Seven quantum particles joined as a network of 9 bonds: bounds from springs

Seven distinguishable particles of mass 1, except that numbers 2, 4, 5 and 7 have mass 10, move in the three-dimensional continuum at zero total momentum. They are bonded along 13, 16, 23, 25, 34, 36, 47, 56, 67, and H = Σpᵢ²/2mᵢ + Σ_bonds v(r), with ħ = 1. Bound the ground-state energy E for v = ln r and v = r^(3/2).

Bounds are rounded outwards (lower ones down, upper ones up), and the constants in their formulas in the safe direction. Percentages come from the printed numbers.

If the kinetic energy is at least Σap², with each p conjugate to its bond, then E is at least the sum of the lowest levels e(a) of ap² + v. The naive split divides each particle's 1/2m equally among its bonds. Any springs kr²/2 on the bonds give a split that wastes nothing: if their ground state has ⟨r²⟩ = (3/2)D on a bond, then a = kD²/2 and p = Σₗ⟨rₗ·r⟩pₗ/⟨r²⟩ (optimized Hall–Post). In the tables D, a and e are rounded down in turn, and sums count each bond of a row. For k = 1 the normal modes' z = ω² solve (10z − 1)(10z − 3)(10z² − 53z + 13)(10z² − 51z + 43) = 0, and are 0.100, 0.258, 0.300, 1.07, 4.03, 5.04, so Σω = ΣD ≈ 6.66.
bonds | naive a | D | a
13, 16 | 1/4 + 1/8 = 3/8 | 1.063611 | 0.565634
23, 34, 56, 67 | 1/40 + 1/8 = 3/20 | 0.714253 | 0.255078
25, 47 | 1/40 + 1/40 = 1/20 | 0.378172 | 0.071507
36 | 1/8 + 1/8 = 1/4 | 0.917548 | 0.420947

For v = ln r, scaling gives e(a) ≥ 1.04433 + (ln a)/2. The best springs obey k ∝ 1/D, solved by iteration (0.06 s) and rounded.
bond | naive e | e at k = 1 | tuned k | D | a | e
13 (×2) | 0.5539 | 0.7594 | 0.17 | 2.4324 | 0.5029 | 0.7006
23 (×4) | 0.0957 | 0.3612 | 0.34 | 1.2421 | 0.2622 | 0.3750
25 (×2) | −0.4536 | −0.2747 | 1 | 0.4208 | 0.0885 | −0.1681
36 | 0.3511 | 0.6117 | 0.24 | 1.7683 | 0.3752 | 0.5541
Summing over bonds gives E ≥ 0.9345 (naive), 3.0259 (k = 1) and 3.1191 (tuned k). Parabolas α + 2.52 kr²/2 that touch v lie above it, so envelope theory gives Σα + (3/2)Σω ≤ −4.0160 + 5.6738 × √2.52, and E ≤ 4.9909. A Gaussian with variances sD has ⟨H⟩ ≤ 1.4185/s + 4.5 ln s + 4.0256, so E ≤ 3.3305 at s = 0.315. Write it as exp(−ρ²/4s). Any function of this hyperradius ρ sees at most −0.31523∇² + 9 ln ρ − 8.7264 in 18 dimensions, the operator that reproduces those terms, so E ≤ 3.2892.
Thus 3.1191 ≤ E ≤ 3.2892. Relative to ⟨T⟩ = 4.5, the three splits fall short by 52%, 5.9% and 3.8%, and the envelope misses by 38%. Tuning the springs closes 35% of the gap left at k = 1.

For v = r^(3/2), scaling gives e(a) ≥ 2.70809 a^(3/7). The best springs obey k ∝ 1/D^(1/4), solved by iteration (0.05 s) and rounded.
bond | naive e | e at k = 1 | tuned k | D | a | e
13 (×2) | 1.778 | 2.12132 | 0.75 | 1.217608 | 0.555963 | 2.10570
23 (×4) | 1.201 | 1.50792 | 0.84 | 0.781637 | 0.256601 | 1.51177
25 (×2) | 0.750 | 0.87431 | 1 | 0.387629 | 0.075128 | 0.89302
36 | 1.494 | 1.86903 | 0.78 | 1.026794 | 0.411179 | 1.85032
Summing over bonds gives E ≥ 11.354 (naive), 13.89197 (k = 1) and 13.89484 (tuned k). Parabolas α + 1.86 kr²/2 that touch v lie above it, so envelope theory gives Σα + (3/2)Σω ≤ 2.046 + 9.044 × √1.86, and E ≤ 14.381. A Gaussian with variances sD has ⟨H⟩ ≤ 2.26083/s + 16.4397 s^(3/4), so E ≤ 13.9063 at s = 0.379. Functions of its hyperradius see at most −0.502407∇² + 1.90073 ρ^(3/2) in 18 dimensions, so E ≤ 13.9037.
Thus 13.89484 ≤ E ≤ 13.9037. Relative to the best upper bound, the three splits fall short by 18%, 0.084% and 0.064%, and the envelope misses by 3.4%. Tuning the springs closes 24% of the gap left at k = 1.